Inner projections for two particles on a 3-sphere, with dipolar repulsion

Two spin-½ fermions on the surface of a 3-sphere in ℝ⁴ have H = −½(∇₁² + ∇₂²) + V, with V = 50/r³ along the chord r, for unit radius. E is the second level of symmetry ¹Fᵉ, whose states are functions of r times (ζ₁z₂ − ζ₂z₁)(ζ₁² − ζ₂²), with ζ = x + iy.

Bounds are rounded outwards (lower ones down, upper ones up). Gaps come from the printed numbers.

Write the state as f(r) times the free state with orbital momenta 1 and 3. On f, H = 9 + K + V, and means ⟨…⟩ have the weight r⁶(4 − r²)^(5/2) on [0, 2]. Here Krᵏ = ¼k(k + 12) rᵏ − k(k + 5) rᵏ⁻², so Kr = −6/r + (13/4)r and Kr² = −14 + 7r². Its levels are 0, 7, 16, 27, 40, … ⟨Krᵏ⟩ = 0 and ⟨r⟩ = μ = (65536/15015)/π ≈ 1.389328 give ⟨r⁻¹⟩ = (13/24)μ, ⟨r²⟩ = 2, ⟨r³⟩ = (32/15)μ, ⟨r⁴⟩ = 9/2, ⟨r⁵⟩ = (256/51)μ, ⟨r⁶⟩ = 11 and ⟨r⁷⟩ = (4096/323)μ.

Schwarz's inequality gives V ≥ |g⟩⟨g|/⟨g²/V⟩ for any g. Choosing g = (K − ε)f makes this weaker repulsion solvable: it lifts as many of K's levels above ε as the quadratic form G = ⟨fg⟩ + ⟨g²/V⟩ has negative directions. Try f = 1 − (1/2)r², with Kf = 7 − (7/2)r² and 1/V = r³/50:
⟨f²⟩ = ⟨1 − r² + (1/4)r⁴⟩ = 1 − 2 + 9/8 = 1/8
⟨r³f²⟩ = ⟨r³ − r⁵ + (1/4)r⁷⟩ = (32/15)μ − (256/51)μ + (1024/323)μ = (1376/4845)μ.
So G ≈ 0.0078915(ε − 7)² − 0.12500(ε − 7), negative from 7.000 to 22.840. K's next level is 16, so this proves only E − 9 ≥ 16.

At ε = 26.15, two of three levels must be lifted:
f = 1 − 1.27r + 0.398r²
g = 7.62/r − 31.722 + 29.083r − 7.6217r²
⟨fg⟩ ≈ −0.09279
⟨g²/V⟩ ≈ 0.03840;
f = 1 − 1.72r + 0.678r²
g = 10.32/r − 35.642 + 39.388r − 12.9837r²
⟨fg⟩ ≈ −0.0755888
⟨g²/V⟩ ≈ 0.0755572.
G ≈ [[−0.05439, 1.89×10⁻⁵], [1.89×10⁻⁵, −0.0000316]] is negative definite, so E − 9 ≥ 26.15. Bazley's projection on 2, 3, 4, 8 and 16 of K's eigenfunctions gives 16.000, 26.449, 26.5034, 26.5098446 and 26.509849847.

Building f from the first n of 1, r, r², …, with Rayleigh–Ritz in the same, encloses E − 9. Gaps are relative to V's shift of this level, about 19.5.
n | lower | upper | gap | time
3 | 26.15 | 36.48 | 53% | 20 ms
4 | 26.43 | 28.20 | 9.1% | 20 ms
6 | 26.5095 | 26.5106 | 0.0056% | 20 ms
8 | 26.5098491 | 26.5098516 | 1.3×10⁻⁵% | 40 ms
12 | 26.5098498475 | 26.5098498491 | 8.2×10⁻⁹% | 70 ms
So 35.5098498475 ≤ E ≤ 35.5098498491.